Raising a lower bound a few operators at a time: one C–F σ bond and two lone pairs of trifluoroacetic acid, with one electron removed

Trifluoroacetic acid (C₂HF₃O₂, SMILES OC(=O)C(F)(F)F, with its heavy atoms numbered from the left). Bond lengths in Å: C4–F6 1.33. We keep 6 electrons in 4 localized RHF/6-31G orbitals, and freeze the other 50. Filled in the mean field: 1 = σ(C4–F6), 2 = pz(F6), 3 = p(F6). Empty: 4 = σ*(C4–F6).

Let a_p and b_p remove an up and a down electron from orbital p, and E_pq = a_p†a_q + b_p†b_q. Then H = Σ h_pq E_pq + ½ Σ (pq|rs) (E_pq E_rs − δ_qr E_ps) is defined by these rounded integrals, with h_pq = h_qp and (pq|rs) = (qp|rs) = (rs|pq). Any others are set to zero. That can drop small repulsion integrals. With that and the rounding, this H is only a model of the active space. Energies are in millihartree.
h11 = −4995, h22 = −4582, h33 = −4582, h44 = −3125, h13 = −14, h14 = 863, h34 = −2
(11|11) = 909, (11|22) = 736, (11|33) = 736, (11|44) = 727, (22|22) = 886, (22|33) = 801, (22|44) = 589, (33|33) = 890, (33|44) = 588, (44|44) = 670
(12|12) = 66, (13|13) = 66, (14|14) = 189, (23|23) = 44, (24|24) = 26, (34|34) = 26
(11|13) = 3, (11|14) = −129, (22|14) = −199, (33|13) = 2, (33|14) = −200, (44|13) = 3, (44|14) = −29
(12|24) = −31, (13|34) = −32

Here we take one electron away, and keep the same orbitals and geometry.

E₀ is the lowest energy of this finite-basis H for N↑ = 3 up and N↓ = 2 down electrons. Write u_p = a_p†a_p and d_p = b_p†b_p for the occupations. ⟨H⟩ is linear in the moments, the expectation values of normal-ordered products, which make up the reduced density matrices (RDMs). As H is real, we can take the state to be real, so that a product and its adjoint have the same moment. Minimizing ⟨H⟩ over all values of the moments that meet a chosen set of necessary conditions is a semidefinite program, and gives a lower bound (the variational 2-RDM method, or bootstrap).

The N-representability conditions that we impose are:
- Sum rules: ⟨(N↑ − 3)X⟩ = ⟨(N↓ − 2)X⟩ = 0, where X is 1, a_p†a_q or b_p†b_q.
- Products of occupations have the moments of some probability distribution over determinants. Any other moment has the box bounds ±0.5.
- The square O†O has ⟨O†O⟩ ≥ 0 for every real combination O of the operators in a chosen basis, so that their moment matrix ⟨A†B⟩ is positive semidefinite. It has a block for each way of changing N↑ and N↓: a†a (with b†b and 1), a†b, b†a, aa, ba, bb, a†a†, a†b†, b†b†, a, b, a† and b†. Complete blocks give the P (pair), Q (hole pair) and G (particle–hole) conditions.

This H is small enough to diagonalize, so we do that first. To make a trial state, we take the main kets of the exact lowest state, and optimize and round their amplitudes. This trial state, which we don't normalize, gives an upper bound. In its kets, pq creates the singlet pair a_p†b_q† + a_q†b_p†, pp creates a_p†b_p†, and a lone p creates a_p†.
ψ = 500|11 22 3⟩ − 49|14 22 3⟩ − 23|22 44 3⟩ + 12|13 22 4⟩ − 7|22 33 1⟩ − 4|11 44 3⟩
Its energy is U ≈ −16215.153, and its correlation energy, counted from the determinant of its most occupied natural orbitals, is 10.2. The orbitals hold 1.97, 2.00, 1.00 and 0.03 electrons. By the gap we mean U minus the lower bound, and by a gain or loss a rise or fall of the lower bound. We also solve with complete blocks beforehand, and use that bound and E₀ to judge our progress and decide when to stop.

We start from 6 operators, and add 29 by a quick search that, after each solve, takes the candidate with the highest estimated gain per operator. That gives this basis:
Complete blocks: a†a†
Block a†a: a1†a2, a3†a1, a3†a2, d3, d4
Block a†b: a1†b1, a1†b4, a2†b2, a3†b3, a4†b1, a4†b4
Block b†a: b1†a1, b1†a4, b4†a1
Block ba: b1a1, b4a1, b2a2, b3a3, b1a4, b4a4
Block a†b†: all but a1†b3†, a1†b4†, a2†b3†, a3†b2†, a3†b4†, a4†b1† and a4†b3†
The bound is then −16232.76.

At each step we look for single operators or small groups that would rule out the current minimizer, and shortlist them, mainly by cheap estimates that use ψ. We try each candidate by solving again, and keep the one that raises the bound most per operator. Those that we show or work through are picked afterwards: the winner, and a sample that favours large gains and violations. Choices are made before rounding, and ties or very near ties are broken arbitrarily. Gains, losses and computed bounds follow from the rounded gaps, so a very small gain or loss shows as zero. Moments, matrix entries, weights and other diagnostics are each rounded from unrounded values, so they can disagree in the last digits, or show as zero when small. Numbers are computed in floating point unless they are called proved. Proved bounds are rounded outwards, and the windows between them come from the printed numbers, as do percentages. By the minimizer we mean the optimal moments, taken near their analytic centre if they aren't unique.

The dual solution is a certificate: it writes ⟨H⟩ as the bound plus nonnegative terms, such as weighted squares. A term's slack is its value in ψ, so the slacks add up to the gap and show where the bound, or ψ, falls short. In a tight certificate, an operator's square can therefore have a large weight only if the operator nearly annihilates ψ. A certificate's split into squares isn't unique, so squares that we quote in different places can come from different splits.

Step 1. The gap is 17.61. We try 29 candidates, and show 13.
Slack in each block or other part of the certificate, leaving out any that rounds to zero: box bounds 12.8, determinants 0.2, a†a 0.1, a†b 1.0, b†a 0.4, ba 3.0, a†b† 0.1.
Terms with most slack, taking at most one from each block: the square of b1a4 + 0.99 b4a1 − 0.24 b4a4 + 0.21 b1a1 + … with weight 380 has 3.0; 6.0(0.5 − ⟨b1†b3⟩) has 2.9.
(a) The minimizer has ⟨a3†a4⟩ = 0.5 (0.00 in ψ; coefficient −4 in ⟨H⟩, counting every term with this moment), ⟨u3⟩ = 0.99, ⟨u4⟩ = 0.02, ⟨d1⟩ = 0.99, ⟨u3d1⟩ = 0.98, ⟨u4d1⟩ = 0.02 and ⟨d1a3†a4⟩ = 0.25. For O = a3†b1† + a4†b1†,
⟨O†O⟩ = [1 − ⟨u3⟩ − ⟨d1⟩ + ⟨u3d1⟩] + [1 − ⟨u4⟩ − ⟨d1⟩ + ⟨u4d1⟩] + 2[⟨d1a3†a4⟩ − ⟨a3†a4⟩] = 0.00 + 0.01 − 0.50 = −0.49, against 0.009 in ψ.
Adding a4†b1† would constrain ⟨a3†a4⟩, whose box-bound term has slack 0.7. It gains 2.70.
(b) The minimizer has ⟨u4b3†b4⟩ = 0.37 (0.00 in ψ; coefficient 0 in ⟨H⟩), ⟨u4d3⟩ = 0.01 and ⟨u4d4⟩ = 0.00. For O = b3a4 − b4a4,
⟨O†O⟩ = ⟨u4d3⟩ + ⟨u4d4⟩ − 2⟨u4b3†b4⟩ = 0.01 + 0.00 − 0.74 = −0.73, against 0.003 in ψ.
Adding b3a4 gains 0.00. The new minimizer satisfies this square mainly by moving ⟨u4b3†b4⟩ from 0.37 to 0.00.
Gains from other candidates: a4†a1 → 1.78; a4†a2 → 1.70; b3†b1 → 0.79; b3†b4 → 1.99; b4†b3 → 1.87; a3†b4 → 0.04; b1†a3 → 0.00; b2b1 and b3b2 → 2.87; a3†b4† → 0.21; a4†b3† → 1.53; b1†b4† and b3†b4† → 2.87.
We keep a4†b1†, which puts a pair into σ(C4–F6) and σ*(C4–F6). To see why a4†b1† and a4†b4† go together, note that a4†b1†|14 22 3⟩ = −a4†b4†|11 22 3⟩. These kets have amplitudes −49 and 500 in ψ, so they cancel in a4†b1† − 0.098 a4†b4†. Its square averages to 0.00019 in ψ, against 0.010 for a4†b1† alone. The new certificate has a4†b1† in the square of a4†b1† − 0.27 a1†b1† − 0.11 a4†b4† − 0.1 a3†b3† + …, with weight 381, and its cross terms with a4†b1† supply −202 of the coefficient −258 of ⟨d1a1†a4⟩ in ⟨H⟩.

Step 2. The gap is 14.91. We try 29 candidates, and show 10.
(a) The minimizer has ⟨d1a3†a4⟩ = 0.5 (0.00 in ψ; coefficient 0 in ⟨H⟩), ⟨u3b1†b3⟩ = 0.5 (0.01 in ψ; coefficient 4 in ⟨H⟩), ⟨u3d1⟩ = 0.99, ⟨u3d3⟩ = 0.01, ⟨u4d1⟩ = 0.02 and ⟨a3†b3†b1a4⟩ = 0.00. For O = b3a3 + b1a4 − 0.7 b1a3,
⟨O†O⟩ = ⟨u3d3⟩ + ⟨u4d1⟩ + 0.49⟨u3d1⟩ + 2⟨a3†b3†b1a4⟩ − 1.4⟨u3b1†b3⟩ − 1.4⟨d1a3†a4⟩ = 0.01 + 0.02 + 0.49 + 0.00 − 0.70 − 0.70 = −0.88, against 0.48 in ψ.
Adding b1a3 would constrain ⟨u3b1†b3⟩ and ⟨d1a3†a4⟩, whose box-bound terms have slack 1.4 + 1.4 = 2.8. It gains 2.56.
(b) The minimizer has ⟨b3†b4⟩ = 0.5 (0.00 in ψ; coefficient −4 in ⟨H⟩), ⟨d3⟩ = 0.01 and ⟨d4⟩ = 0.01. For O = b3 − b4,
⟨O†O⟩ = ⟨d3⟩ + ⟨d4⟩ − 2⟨b3†b4⟩ = 0.01 + 0.01 − 1.00 = −0.98, against 0.01 in ψ.
Adding b3 and b4 would constrain ⟨b3†b4⟩, whose box-bound term has slack 2.0. They gain 1.94.
Gains from other candidates: b3†b4 → 1.98; b4†b3 → 1.97; a3†b4 → 0.03; b3a4 → 0.00; a1†b3† → 0.47; a1†b4† → 1.60; b1†b4† and b3†b4† → 2.86; b1, b3 and b4 → 2.70.
We keep b1a3, which takes a pair from σ(C4–F6) and p(F6). The new certificate has b1a3 in the square of b4a4 + 0.72 b1a4 + 0.55 b3a3 − 0.27 b1a3 + …, with weight 10.

Step 3. The gap is 12.35. We try 29 candidates, and show 8.
Slack by part: box bounds 9.3, determinants 0.2, a†a 0.1, a†b 0.2, ba 2.3, a†b† 0.3.
(a) The minimizer has ⟨b3†b4⟩ = 0.5 (0.00 in ψ; coefficient −4 in ⟨H⟩), ⟨d3⟩ = 0.26, ⟨d4⟩ = 0.01 and ⟨d3d4⟩ = 0.01. For O = b3†b4 − 0.8 d3,
⟨O†O⟩ = [⟨d4⟩ − ⟨d3d4⟩] + 0.64⟨d3⟩ − 1.6⟨b3†b4⟩ = 0.00 + 0.17 − 0.80 = −0.63, against 0.014 in ψ.
Adding b3†b4 would constrain ⟨b3†b4⟩, whose box-bound term has slack 2.0. It gains 1.88.
(b) The minimizer has ⟨u2d2⟩ = 0.74 (1.00 in ψ). For A = a2†b2† and B = a1†b4†,
⟨A†A⟩ = 1 − ⟨u2⟩ − ⟨d2⟩ + ⟨u2d2⟩ = 0.000
⟨A†B⟩ = ⟨a1†b4†b2a2⟩ = 0.032, ⟨B†B⟩ = 1 − ⟨u1⟩ − ⟨d4⟩ + ⟨u1d4⟩ = 0.014
So O = A − 0.8B has ⟨O†O⟩ = −0.042, against 0.011 in ψ.
Adding a1†b4† gains 1.74.
(c) The minimizer has ⟨u4b3†b4⟩ = 0.37 (0.00 in ψ; coefficient 0 in ⟨H⟩), ⟨u4d3⟩ = 0.02 and ⟨u4d4⟩ = 0.00. For O = b3a4 − b4a4,
⟨O†O⟩ = ⟨u4d3⟩ + ⟨u4d4⟩ − 2⟨u4b3†b4⟩ = 0.02 + 0.00 − 0.74 = −0.72, against 0.003 in ψ.
Adding b3a4 gains 0.00. The new minimizer satisfies this square mainly by moving ⟨u4b3†b4⟩ from 0.37 to 0.00.
Gains from other candidates: b4†b3 → 1.81; a4†b3 → 0.00; b3†a4 and b4†a4 → 0.00; b2b1 and b3b2 → 2.90; b3 and b4 → 1.77.
We keep b3†b4, which moves an electron from σ*(C4–F6) to p(F6). Since b3†b4 takes an electron from the nearly empty σ*(C4–F6), it nearly annihilates ψ, and its square averages to only 0.011 there. The new certificate has b3†b4 in the square of a3†a1 − b3†b4 + 0.3 d4 + 0.2 d3, with weight 10, and its cross terms with b3†b4 supply all of the coefficient −4 of ⟨b3†b4⟩ in ⟨H⟩.

Step 4. The gap is 10.47. We try 34 candidates, and show 9.
(a) The minimizer has ⟨b1†b3⟩ = 0.50 (0.01 in ψ; coefficient −28 in ⟨H⟩), ⟨d1d3⟩ = 0.25 (0.00 in ψ) and ⟨d3⟩ = 0.26. For O = b1†b3 − 0.4,
⟨O†O⟩ = [⟨d3⟩ − ⟨d1d3⟩] + 0.16 − 0.8⟨b1†b3⟩ = 0.01 + 0.16 − 0.40 = −0.23, against 0.15 in ψ.
Adding the constant and b1†b3 gains 4.26, and separately they gain 0.00 and 0.00.
(b) The minimizer has ⟨d1⟩ = 0.99, ⟨d4⟩ = 0.01, ⟨d1d4⟩ = 0.00, ⟨d3d4⟩ = 0.00 and ⟨d4b1†b3⟩ = 0.00. For O = b1†b4† + 0.5 b3†b4†,
⟨O†O⟩ = [1 − ⟨d1⟩ − ⟨d4⟩ + ⟨d1d4⟩] + 0.25[1 − ⟨d3⟩ − ⟨d4⟩ + ⟨d3d4⟩] + [⟨d4b1†b3⟩ − ⟨b1†b3⟩] = 0.00 + 0.18 − 0.50 = −0.32, against 0.23 in ψ.
Adding b1†b4† and b3†b4† gains 2.89.
Gains from other candidates: a1†b3 → 0.00; a3†b4 → 0.39; b3†a4 → 0.00; b2b1 and b3b2 → 2.89; a1†b3† → 0.57; a1†b4† → 1.75; b1† and b3† → 1.83.
We keep the constant and b1†b3. Since b1†b3 puts an electron into the nearly full σ(C4–F6), it nearly annihilates ψ, and its square averages to only 0.0008 there. The new certificate has b1†b3 in the square of b1†b3 + 0.94 a3†a1 − 0.64 b3†b4 − 0.11 + …, with weight 52, and its cross terms with b1†b3 supply −12 of the coefficient −28 of ⟨b1†b3⟩ in ⟨H⟩.

Step 5. The gap is 6.21. We try 29 candidates, and show 11.
Slack by part: box bounds 2.9, determinants 0.3, a†a 0.9, a†b 0.2, ba 1.5, a†b† 0.4.
(a) The minimizer has ⟨u2b1†b3⟩ = 0.5 (0.01 in ψ; coefficient 0 in ⟨H⟩), ⟨u2⟩ = 1.00, ⟨d3⟩ = 0.02 and ⟨d1d3⟩ = 0.01. For O = b1†b3 − 0.4 u2,
⟨O†O⟩ = [⟨d3⟩ − ⟨d1d3⟩] + 0.16⟨u2⟩ − 0.8⟨u2b1†b3⟩ = 0.01 + 0.16 − 0.40 = −0.23, against 0.15 in ψ.
Adding u2 would constrain ⟨u2b1†b3⟩, whose box-bound term has slack 2.9. It gains 2.34.
(b) The minimizer has ⟨u4b1†b3⟩ = −0.14 (0.00 in ψ; coefficient 6 in ⟨H⟩) and ⟨u4⟩ = 0.02. For O = u4 + b1†b3,
⟨O†O⟩ = ⟨u4⟩ + [⟨d3⟩ − ⟨d1d3⟩] + 2⟨u4b1†b3⟩ = 0.02 + 0.01 − 0.28 = −0.25, against 0.018 in ψ.
Adding u4 gains 0.01.
(c) The minimizer has ⟨d1⟩ = 0.99, ⟨u2d1⟩ = 0.99, ⟨u2d3⟩ = 0.02 and ⟨b1†b3⟩ = 0.11. For O = a2†b1† − a2†b3†,
⟨O†O⟩ = [1 − ⟨u2⟩ − ⟨d1⟩ + ⟨u2d1⟩] + [1 − ⟨u2⟩ − ⟨d3⟩ + ⟨u2d3⟩] − 2[⟨u2b1†b3⟩ − ⟨b1†b3⟩] = 0.00 + 0.00 − 0.78 = −0.78, against less than 0.001 in ψ.
Adding a2†b3† would constrain ⟨u2b1†b3⟩, whose box-bound term has slack 2.9. It gains 2.34.
Gains from other candidates: u1 → 0.01; b1†b4 → 0.00; b4†b3 → 0.01; a2†b1 and a2†b3 → 2.34; b1†a2 and b3†a2 → 2.34; b3a4 → 0.00; a1†b3† → 0.46; a4†b3† → 0.45.
We keep u2, which counts the up electrons in pz(F6).

If a square averages to −v at the minimizer, forcing it up to zero should raise the bound by about kv²/2, where k is its stiffness. A new operator often gains more than that, since it allows other squares too. One extra solve gives the stiffness of every square: 1/k = gᵀ(∇²Φ)⁻¹g, where g is the gradient of that average with respect to the independent moments, and Φ = −μ Σ log det is the interior-point solver's barrier, summed over the blocks and scalar inequalities, at the central path's point with μ = gap/200. These estimates can be a poor guide, so we leave them out at steps where box bounds account for much of the gap, and out of a step's table, or its set of worked examples, if that has an estimate far above the gap.

Step 6. The gap is 3.87. We try 29 candidates, and show 10.
Terms with most slack: the square of b4a1 − 0.12 b4a4 + 0.1 b1a1 − 0.05 b3a3 + … with weight 695 has 1.5; the square of b1†b3 + 0.72 a3†a1 − 0.54 b3†b4 − 0.08 + … with weight 75 has 1.0.
(a) The minimizer has ⟨b1†b3⟩ = 0.111 (0.01 in ψ; coefficient −28 in ⟨H⟩), ⟨d1⟩ = 0.9873, ⟨d3⟩ = 0.02, ⟨d4⟩ = 0.01, ⟨b1†b4⟩ = −0.096 and ⟨b3†b4⟩ = 0.01. For O = b1† + 0.1 b3† − 0.1 b4†,
⟨O†O⟩ = [1 − ⟨d1⟩] + 0.01[1 − ⟨d3⟩] + 0.01[1 − ⟨d4⟩] − 0.2⟨b1†b3⟩ + 0.2⟨b1†b4⟩ + 0.02⟨b3†b4⟩ = 0.0127 + 0.0098 + 0.0099 − 0.0222 − 0.0192 + 0.0002 = −0.0088, against 0.011 in ψ.
Adding b1†, b3† and b4† would give the enlarged matrix the lowest eigenvalue −0.0090, whose eigenvector's square has stiffness 41000, which suggests a gain of 1.7. They gain 0.80.
(b) The minimizer has ⟨a1†b4†b2a2⟩ = 0.043 (0.00 in ψ; coefficient −62 in ⟨H⟩), ⟨u2d2⟩ = 0.974 (1.000 in ψ), ⟨u1⟩ = 0.984, ⟨u2⟩ = 1.000, ⟨d2⟩ = 0.974, ⟨d4⟩ = 0.015 and ⟨u1d4⟩ = 0.013. For O = a2†b2† − 0.9 a1†b4†,
⟨O†O⟩ = [1 − ⟨u2⟩ − ⟨d2⟩ + ⟨u2d2⟩] + 0.81[1 − ⟨u1⟩ − ⟨d4⟩ + ⟨u1d4⟩] − 1.8⟨a1†b4†b2a2⟩ = 0.000 + 0.011 − 0.077 = −0.066, against 0.014 in ψ.
Adding a1†b4† would give eigenvalue −0.044 and stiffness 1700, so we expect 1.6. It gains 1.69.
(c) The minimizer has ⟨u1d1⟩ = 0.97, ⟨u1d3⟩ = 0.02 and ⟨u1b1†b3⟩ = 0.056. For O = a1†b3 − 0.9 a1†b1,
⟨O†O⟩ = [⟨d3⟩ − ⟨u1d3⟩] + 0.81[⟨d1⟩ − ⟨u1d1⟩] − 1.8[⟨b1†b3⟩ − ⟨u1b1†b3⟩] = 0.000 + 0.014 − 0.099 = −0.085, against 0.012 in ψ.
Adding a1†b3 would give eigenvalue −0.055 and stiffness 0.32, so we expect less than 0.01. It gains 0.00. The new minimizer satisfies this square mainly by moving ⟨u1b1†b3⟩ from 0.056 to 0.099.
Gains from other candidates: a3†a4 → 0.57; b3†a1 → 0.00; b3†a4 → 0.00; b3a4 → 0.00; b2b1 and b3b2 → 0.67; a4†b3† → 0.44; b1†b4† and b3†b4† → 0.67.
We keep a1†b4†, which puts a pair into σ(C4–F6) and σ*(C4–F6). Note that a1†b4†|14 22 3⟩ = −a4†b4†|11 22 3⟩ and a1†b4†|13 22 4⟩ = a4†b4†|11 22 3⟩. In ψ, |14 22 3⟩, |13 22 4⟩ and |11 22 3⟩ have amplitudes −49, 12 and 500, so they cancel in a1†b4† − 0.12 a4†b4†. Its square averages to 0.00001 in ψ, against 0.014 for a1†b4† alone. The new certificate has a1†b4† in the square of a1†b4† + 0.24 a4†b1† − 0.2 a1†b1† − 0.15 a4†b4† + …, with weight 561, and its cross terms with a1†b4† supply −219 of the coefficient −258 of ⟨u1b1†b4⟩ in ⟨H⟩.

Step 7. The gap is 2.181. We try 29 candidates, and show 10.
Slack by part: determinants 0.36, a†a 1.45, a†b 0.15, ba 0.10, a†b† 0.12.
Terms with most slack: the square of b1†b3 + 0.76 a3†a1 − 0.59 b3†b4 + 0.1 d3 + … with weight 62 has 0.9; 385⟨u1u2u4d2d3⟩ has 0.22.
(a) The minimizer has ⟨d3a3†a4⟩ = 0.009 (0.000 in ψ; coefficient 0 in ⟨H⟩) and ⟨d3d4⟩ = 0.011 (0.000 in ψ). For A = a3†a4, B = b3†b4 and C = d3,
⟨A†A⟩ = ⟨u4⟩ − ⟨u3u4⟩ = 0.001
⟨A†B⟩ = ⟨a3†b4†b3a4⟩ = −0.0039, ⟨B†B⟩ = ⟨d4⟩ − ⟨d3d4⟩ = 0.002
⟨A†C⟩ = ⟨d3a3†a4⟩ = 0.009, ⟨B†C⟩ = ⟨b3†b4⟩ = 0.006, ⟨C†C⟩ = ⟨d3⟩ = 0.026
So O = A + 0.8B − 0.4C has ⟨O†O⟩ = −0.011, against 0.0050 in ψ.
Adding a3†a4 would give eigenvalue −0.0071 and stiffness 1.2, so we expect less than 0.001. It gains 0.668.
(b) The minimizer has ⟨b1†b3⟩ = 0.111 (0.01 in ψ; coefficient −28 in ⟨H⟩), ⟨d1⟩ = 0.99, ⟨d3⟩ = 0.03, ⟨u1d1⟩ = 0.97, ⟨u1d3⟩ = 0.02 and ⟨u1b1†b3⟩ = 0.056. For O = a1†b3 − 0.9 a1†b1,
⟨O†O⟩ = [⟨d3⟩ − ⟨u1d3⟩] + 0.81[⟨d1⟩ − ⟨u1d1⟩] − 1.8[⟨b1†b3⟩ − ⟨u1b1†b3⟩] = 0.010 + 0.016 − 0.099 = −0.073, against 0.012 in ψ.
Adding a1†b3 would give eigenvalue −0.052 and stiffness 0.18, so we expect less than 0.001. It gains 0.002. The new minimizer satisfies this square mainly by moving ⟨u1b1†b3⟩ from 0.056 to 0.097.
Gains from other candidates: u4 → 0.004; b3†a3 → 0.356; b3†a4 → 0.000; b3a4 → 0.000; b2b1 and b3b2 → 0.560; a1†b3† → 0.392; a4†b3† → 0.396; b1†, b3† and b4† → 0.667.
We keep a3†a4, which moves an electron from σ*(C4–F6) to p(F6).

Step 8. The gap is 1.513. We try 29 candidates, and show 12.
Terms with most slack: the square of b1†b3 + 0.33 a3†a1 + 0.2 a3†a4 + 0.13 d3 + … with weight 81 has 0.81; 329⟨u1u2u4d2d3⟩ has 0.18.
(a) The minimizer has ⟨b1†b3⟩ = 0.108 (0.01 in ψ; coefficient −28 in ⟨H⟩), ⟨u1⟩ = 0.984, ⟨d1⟩ = 0.988, ⟨d3⟩ = 0.013, ⟨u1d1⟩ = 0.974, ⟨u1d3⟩ = 0.011 and ⟨u1b1†b3⟩ = 0.054. For O = a1†b1† + 0.9 a1†b3†,
⟨O†O⟩ = [1 − ⟨u1⟩ − ⟨d1⟩ + ⟨u1d1⟩] + 0.81[1 − ⟨u1⟩ − ⟨d3⟩ + ⟨u1d3⟩] + 1.8[⟨u1b1†b3⟩ − ⟨b1†b3⟩] = 0.002 + 0.011 − 0.097 = −0.084, against 0.015 in ψ.
Adding a1†b3† would give eigenvalue −0.048 and stiffness 0.13, so we expect less than 0.001. It gains 0.250.
(b) The minimizer has ⟨u4b1†b3⟩ = 0.054 (0.00 in ψ; coefficient 6 in ⟨H⟩), ⟨u4d1⟩ = 0.02 and ⟨u4d3⟩ = 0.00. For O = b3a4 − 0.9 b1a4,
⟨O†O⟩ = ⟨u4d3⟩ + 0.81⟨u4d1⟩ − 1.8⟨u4b1†b3⟩ = 0.000 + 0.016 − 0.097 = −0.081, against 0.012 in ψ.
Adding b3a4 would give eigenvalue −0.053 and stiffness 0.13, so we expect less than 0.001. It gains 0.016. The new minimizer satisfies this square mainly by moving ⟨u4b1†b3⟩ from 0.054 to −0.001.
(c) The minimizer has ⟨u2b1†b3⟩ = 0.11 (0.01 in ψ; coefficient 0 in ⟨H⟩). For A = b1†b3, B = u2 and C = a4†a3,
⟨A†A⟩ = ⟨d3⟩ − ⟨d1d3⟩ = 0.0118
⟨A†B⟩ = ⟨u2b1†b3⟩ = 0.1077, ⟨B†B⟩ = ⟨u2⟩ = 1.00
⟨A†C⟩ = ⟨a3†b1†b3a4⟩ = 0.035, ⟨B†C⟩ = ⟨u2a3†a4⟩ = 0.00, ⟨C†C⟩ = ⟨u3⟩ − ⟨u3u4⟩ = 0.98
So O = A − 0.1B − 0.04C has ⟨O†O⟩ = −0.0010, against 0.0077 in ψ.
Adding a4†a3 would give eigenvalue −0.0012 and stiffness 130000, so we expect 0.094. It gains 0.091.
Gains from other candidates: u1 → 0.019; a1†a3 → 0.072; a4†a2 → 0.037; b1†b4 → 0.185; a1†b3 → 0.000; b3†a3 → 0.210; a4†b3† → 0.239; b1, b3 and b4 → 0.062; b1†, b3† and b4† → 0.352.
We keep a1†b3†, which puts a pair into σ(C4–F6) and p(F6). The new certificate has a1†b3† in the square of a3†b1† − 0.11 a3†b3† − 0.11 a1†b3†, with weight 358, and its cross terms with a1†b3† supply −9.2 of the coefficient −28 of ⟨a1†a3⟩ in ⟨H⟩.

Step 9. The gap is 1.263. We try 30 candidates, and show 8.
Slack by part: determinants 0.18, a†a 0.90, ba 0.02, a†b† 0.16.
(a) The minimizer has ⟨b1†b3⟩ = 0.11 (0.01 in ψ; coefficient −28 in ⟨H⟩) and ⟨b3†b4⟩ = 0.005 (−0.001 in ψ; coefficient −4 in ⟨H⟩). For A = a4†b3, B = a4†b4 and C = a4†b1,
⟨A†A⟩ = ⟨d3⟩ − ⟨u4d3⟩ = 0.010
⟨A†B⟩ = ⟨b3†b4⟩ − ⟨u4b3†b4⟩ = 0.002, ⟨B†B⟩ = ⟨d4⟩ − ⟨u4d4⟩ = 0.010
⟨A†C⟩ = ⟨b1†b3⟩ − ⟨u4b1†b3⟩ = 0.111, ⟨B†C⟩ = ⟨b1†b4⟩ − ⟨u4b1†b4⟩ = −0.099, ⟨C†C⟩ = ⟨d1⟩ − ⟨u4d1⟩ = 0.97
So O = A − 0.9B − 0.2C has ⟨O†O⟩ = −0.027, against 0.0093 in ψ.
Adding a4†b3 would give eigenvalue −0.020 and stiffness 0.23, so we expect less than 0.001. It gains 1.045.
(b) The minimizer has ⟨u1b1†b3⟩ = 0.111 (0.01 in ψ; coefficient 6 in ⟨H⟩), ⟨u1⟩ = 0.984, ⟨u1d1⟩ = 0.973, ⟨u1d3⟩ = 0.01, ⟨u1d4⟩ = 0.01, ⟨u1b1†b4⟩ = −0.099 and ⟨u1b3†b4⟩ = 0.00. For O = b1†a1 + 0.1 b3†a1 − 0.1 b4†a1,
⟨O†O⟩ = [⟨u1⟩ − ⟨u1d1⟩] + 0.01[⟨u1⟩ − ⟨u1d3⟩] + 0.01[⟨u1⟩ − ⟨u1d4⟩] − 0.2⟨u1b1†b3⟩ + 0.2⟨u1b1†b4⟩ + 0.02⟨u1b3†b4⟩ = 0.0110 + 0.0097 + 0.0097 − 0.0222 − 0.0198 + 0.0000 = −0.0116, against 0.0078 in ψ.
Adding b3†a1 would give eigenvalue −0.012 and stiffness 12000, so we expect 0.86. It gains 0.789.
Gains from other candidates: d1 → 0.017; b1†b4 → 0.005; b4†b3 → 0.003; b3a4 → 0.003; b2b1 and b3b2 → 0.089; a3†b2† → 0.002.
We keep a4†b3, which moves an electron from p(F6) to σ*(C4–F6) and flips its spin.

With 10 operators added, the bound is −16215.371 and the gap is 0.218. We stop here, because little is left to gain in this way.

To judge what completing one block would gain, we can add up kv²/2 over the negative eigenvectors that it would have at the last minimizer:
block | lowest eigenvalue | Σ kv²/2 | gain
a†a | −0.028 | <0.001 | 0.169
a†b | −0.0053 | <0.001 | 0.113
b†a | −0.0036 | <0.001 | 0.074
aa | −0.0012 | 0.076 | 0.023
ba | −0.0043 | <0.001 | 0.012
bb | −0.025 | <0.001 | 0.023
a†b† | −0.0063 | <0.001 | 0.179
b†b† | −0.025 | <0.001 | 0.023
Completing every block, which gives all of P, Q and G, would leave a gap of 0.022. Adding the T1 and T2 conditions as well, ⟨O†O + OO†⟩ ≥ 0 for every cubic O, would leave 0.022.

To see which of the first 8 choices still matter, we take each out of the final basis in turn:
operators | gain when added | loss if removed now
a4†b1† | 2.70 | 4.01
b1a3 | 2.56 | 0.001
b3†b4 | 1.88 | 2.210
1, b1†b3 | 4.26 | 5.08
u2 | 2.34 | 0.442
a1†b4† | 1.69 | 1.676
a3†a4 | 0.668 | 0.325
a1†b3† | 0.250 | 1.294

The sum-of-squares certificate for the conditions that we chose, rounded to rational numbers and verified in exact arithmetic, proves E₀ ≥ −16215.371. These are some of its main squares:
weight | operator | slack
1884 | a1†b1† − 0.06 a4†b1† + 0.06 a4†b4† − 0.04 a1†b4† + … | 0.005
1228 | a1†b1 − 0.13 a4†b1 − 0.12 a2†b2 − 0.12 a3†b3 + … | 0.001
812 | b4a4 + 0.38 b1a4 + 0.31 b4a1 + 0.12 b1a1 + … | 0.010
672 | a4†b4 + 0.14 a3†b3 + 0.1 a1†b4 + 0.1 a4†b1 + … | <0.0001
538 | a4†b1† − 0.13 a3†b3† + 0.12 a1†b3† − 0.1 a4†b4† + … | 0.024
480 | a3†a4 − 0.38 a3†a1 + 0.27 b3†b4 + 0.09 b1†b3 + … | 0.015
Note that a1†b1†|22 44 3⟩ = a4†b4†|11 22 3⟩. These kets have amplitudes −23 and 500 in ψ, so they cancel in a1†b1† + 0.046 a4†b4†. Its square averages to less than 0.000001 in ψ, against 0.0021 for a1†b1† alone.

With the trial state, we have proved −16215.371 ≤ E₀ ≤ −16215.152, a window of 0.219, or 2.1% of ψ's correlation energy. Our earlier diagonalization gave E₀ ≈ −16215.175, so the lower bound is off by 0.196 and the upper by 0.023.